A polyomino of 13 squares in the magnetic field B = 2

· · ■ ■ ■
■ ■ ■ ■ ■
■ ■ ■ · ·
■ ■ · · ·

These unit squares have the origin at the picture's lower left corner. Bound the lowest eigenvalue λ₁ of the continuum (−i∇ − A)², with curl A = B and hard walls.

Bounds, including that on |A|, are rounded outwards (lower ones down, upper ones up). Percentages come from the printed bounds.

The flux is 2×13/2π = 4.14 quanta. Take A = B(0.1x − 0.6y + 1, 0.4x − 0.1y − 0.7).

hull corner | A/B | squared
(5, 2) | (0.3, 1.1) | 1.3
(5, 4) | (−0.9, 0.9) | 1.62
(2, 4) | (−1.2, −0.3) | 1.53
(0, 3) | (−0.8, −1) | 1.64
(0, 0) | (1, −0.7) | 1.49
(2, 0) | (1.2, 0.1) | 1.45

So |A| ≤ 1.29B, and by the triangle inequality no √λₙ moves faster than 1.29 per unit of B. If the bound so carried for level n exceeds Ritz value n − 1, Lehmann–Goerisch restores tight lower bounds below n. Each step thus spends at least one level. At B = 0, where Lehmann–Goerisch starts the chain from Liu's bound on a higher level, 2.5679 ≤ λ₁ ≤ 2.5682. Each row carries one bound to the next field, checks it against the Ritz value below it, and encloses λ₁ there.

at the old B | new B | carried bound | Ritz | λ₁
λ₃₁ ≥ 38.44 | 0.02 | (√38.44 − 0.0258)² ≥ 38.12 | λ₃₀ ≤ 37.59 | 2.567 to 2.569
λ₃₀ ≥ 37.11 | 0.04 | (√37.11 − 0.0258)² ≥ 36.79 | λ₂₉ ≤ 36.04 | 2.568 to 2.569
λ₂₈ ≥ 35.34 | 0.18 | (√35.34 − 0.1806)² ≥ 33.22 | λ₂₇ ≤ 32.89 | 2.571 to 2.573
λ₂₇ ≥ 32.60 | 0.22 | (√32.60 − 0.0516)² ≥ 32.01 | λ₂₆ ≤ 31.35 | 2.573 to 2.575
λ₂₆ ≥ 31.12 | 0.26 | (√31.12 − 0.0516)² ≥ 30.54 | λ₂₅ ≤ 30.01 | 2.576 to 2.577
λ₂₂ ≥ 28.40 | 0.36 | (√28.40 − 0.129)² ≥ 27.04 | λ₂₁ ≤ 26.79 | 2.583 to 2.585
λ₂₁ ≥ 26.59 | 0.42 | (√26.59 − 0.0774)² ≥ 25.79 | λ₂₀ ≤ 25.37 | 2.589 to 2.590
λ₂₀ ≥ 25.24 | 0.46 | (√25.24 − 0.0516)² ≥ 24.72 | λ₁₉ ≤ 24.47 | 2.593 to 2.595
λ₁₉ ≥ 24.30 | 0.5 | (√24.30 − 0.0516)² ≥ 23.79 | λ₁₈ ≤ 23.41 | 2.598 to 2.599
λ₁₈ ≥ 23.28 | 0.58 | (√23.28 − 0.1032)² ≥ 22.29 | λ₁₇ ≤ 21.98 | 2.609 to 2.610
λ₁₇ ≥ 21.88 | 0.64 | (√21.88 − 0.0774)² ≥ 21.16 | λ₁₆ ≤ 20.85 | 2.618 to 2.619
λ₁₆ ≥ 20.81 | 0.68 | (√20.81 − 0.0516)² ≥ 20.34 | λ₁₅ ≤ 20.09 | 2.624 to 2.625
λ₁₅ ≥ 20.03 | 0.76 | (√20.03 − 0.1032)² ≥ 19.11 | λ₁₄ ≤ 18.92 | 2.638 to 2.639
λ₁₃ ≥ 18.48 | 0.94 | (√18.48 − 0.2322)² ≥ 16.53 | λ₁₂ ≤ 16.29 | 2.675 to 2.677
λ₁₂ ≥ 16.23 | 1.08 | (√16.23 − 0.1806)² ≥ 14.80 | λ₁₁ ≤ 14.66 | 2.710 to 2.711
λ₁₁ ≥ 14.61 | 1.16 | (√14.61 − 0.1032)² ≥ 13.83 | λ₁₀ ≤ 13.70 | 2.731 to 2.733
λ₁₀ ≥ 13.66 | 1.28 | (√13.66 − 0.1548)² ≥ 12.53 | λ₉ ≤ 12.48 | 2.766 to 2.768
λ₉ ≥ 12.42 | 1.38 | (√12.42 − 0.129)² ≥ 11.52 | λ₈ ≤ 11.43 | 2.798 to 2.800
λ₇ ≥ 11.01 | 1.5 | (√11.01 − 0.1548)² ≥ 10.00 | λ₆ ≤ 9.900 | 2.839 to 2.841
λ₆ ≥ 9.822 | 1.74 | (√9.822 − 0.3096)² ≥ 7.977 | λ₅ ≤ 7.807 | 2.931 to 2.933
λ₅ ≥ 7.801 | 1.94 | (√7.801 − 0.258)² ≥ 6.426 | λ₄ ≤ 6.374 | 3.018 to 3.019
λ₄ ≥ 6.338 | 2 | (√6.338 − 0.0774)² ≥ 5.954 | λ₃ ≤ 4.991 | 3.04549 to 3.04601

After 22 steps with 1476 quintic functions (9.5 s), 3.04549 ≤ λ₁ ≤ 3.04601, a width of 0.11% of the magnetic shift, which is about 3.04601 − 2.5679 = 0.47811. Also 3.745 ≤ λ₂ ≤ 3.746 and 4.988 ≤ λ₃ ≤ 4.991. The Landau bound λ₁ ≥ B reaches 66% of λ₁, and the diamagnetic bound, which is the field-free 2.5679, reaches 84%. Uncertified, the field-free state has the position covariance C ≈ [0.6046, 0.2807; 0.2807, 0.3853], so its shift B² det C/tr C ≈ 0.623 in the best linear gauge is 1.30 times the true one.